Gap at charge neutrality of a Dirac cone in a hexagonal superlattice with plane group p31m

In the infinite plane, H = σ·p + U + mσz with p = −i∇ and

U = −0.5 C₁ − 0.4 C₂
m = 0.2
C₁ = sin(2x − y) − sin(x − 2y) − sin(x + y)
C₂ = cos(3x − 2y) + cos(3x − y) + cos(2x − 3y) + cos(2x + y) + cos(x − 3y) + cos(x + 2y)

The coordinates are the phases of the reciprocal basis vectors b₁ and b₂, the second anticlockwise of the first, and energies are in units of ħ|b₁| times the cone's velocity. Reciprocal vectors G = (h, j) have integer entries, and |G|² = h² + hj + j². Number the bands in order as …, −1, 1, …, continuing from the bare cones. Bound Δ = min E₁(k) − max E₋₁(k).

Bounds, including those on ‖W‖ and |k| below, are rounded outwards (lower ones down, upper ones up). Percentages and bounds on Δ come from the printed numbers.

Subdivision bounds the two entries of W = U + mσz: −2.21 ≤ 0.2 − 0.5 C₁ − 0.4 C₂ ≤ 2.04 and −2.61 ≤ −0.2 − 0.5 C₁ − 0.4 C₂ ≤ 1.64. So ‖W‖ ≤ 2.61.

H has no lowest level, so a truncated matrix A gives no bound by itself. In the window |E| < 0.54, and for |k| ≤ 0.578, an omitted wave keeps a margin d = |G| − 0.578 − 2.61 − 0.54. If every d is positive, the omitted block of H − E has an inverse between ±1/d, even while W is being switched on. So by the Schur complement, with N states kept, bands −1 and 1 lie between levels N/2 and N/2 + 1 of A − R and the same levels of A + R, where R = Σ W|p⟩⟨p|W/d over the omitted states. A bound counts only if it falls inside the window. Where a coarse search puts the edges:

states | least d | E₋₁ at Γ, in A | certified | E₁ at Γ, in A | certified
14 | (√3 − 0.578) − 3.15 ≈ −2.00 | −0.2000 | no bound | 0.2000 | no bound
38 | (√7 − 0.578) − 3.15 ≈ −1.08 | −0.1490 | no bound | 0.1562 | no bound
86 | (√13 − 0.578) − 3.15 ≈ −0.12 | −0.1378 | no bound | 0.1187 | no bound
170 | (√25 − 0.578) − 3.15 ≈ 1.27 | −0.1337 | [−0.145, −0.123] | 0.1134 | [0.100, 0.125]
242 | (√36 − 0.578) − 3.15 ≈ 2.27 | −0.13378 | [−0.13421, −0.13334] | 0.11141 | [0.11093, 0.11187]

In A, E₋₁ is too low with 14, 38 or 86 states, and E₁ is too high with 14, 38, 86 or 170 states. The lattice's symmetries, with the spin turned to match and time reversed for each reflection, leave 1/6 of the zone, a quadrilateral with corners Γ = (0, 0), M = (1/2, 0), M′ = (0, 1/2) and K = (1/3, 1/3).

k | bare cones | E₋₁ | E₁
Γ | 0, 0 | [−0.135, −0.133] | [0.110, 0.112]
M | −0.50, 0.50 | [−0.419, −0.415] | [0.387, 0.393]
K | −0.58, 0.58 | [−0.466, −0.463] | [0.436, 0.443]

A is affine in k. On a triangle, the top Ritz value of A + R in the centre's states up to band −1 is convex, and so greatest at a corner. Six triangles give E₋₁ ≤ −0.089:

corners | top Ritz value there
Γ, (0, 1/4), (1/6, 1/6) | −0.090, −0.232, −0.255
Γ, (1/4, 0), (1/6, 1/6) | −0.089, −0.232, −0.255
(0, 1/4), M′, (1/6, 1/6) | −0.238, −0.406, −0.252
(1/6, 1/6), M′, K | −0.259, −0.393, −0.447
(1/6, 1/6), M, K | −0.259, −0.395, −0.448
(1/4, 0), M, (1/6, 1/6) | −0.238, −0.409, −0.252

For E₁, add to A − R a large multiple of the projector on the centre's states up to band −1. By its rank, the least eigenvalue is still at most the level that bounds E₁. That is concave, and so least at a corner. Six triangles give E₁ ≥ 0.067:

corners | least eigenvalue there
Γ, (0, 1/4), (1/6, 1/6) | 0.067, 0.209, 0.232
Γ, (1/4, 0), (1/6, 1/6) | 0.067, 0.210, 0.232
(0, 1/4), M′, (1/6, 1/6) | 0.215, 0.380, 0.229
(1/6, 1/6), M′, K | 0.237, 0.367, 0.422
(1/6, 1/6), M, K | 0.237, 0.369, 0.422
(1/4, 0), M, (1/6, 1/6) | 0.216, 0.380, 0.229

Conversely, E₋₁ ≥ −0.13421 at Γ and E₁ ≤ 0.11187 there too, so Δ ≤ 0.24608. The slack is the distance to that, as a share of its size. Now bisect the worst cell repeatedly, each half keeping its parent's bound if that is better.

triangles | max E₋₁ ≤ | min E₁ ≥ | Δ ≥ | slack | time
6 + 6 | −0.089 | 0.067 | 0.156 | 37% | 2.3 s
24 + 24 | −0.1331 | 0.1107 | 0.2438 | 0.93% | 10 s

So 0.2438 ≤ Δ ≤ 0.24608. Discarding the cells whose bounds rule them out puts the maximum within 0.037 of Γ and the minimum within 0.037 of Γ, up to symmetry.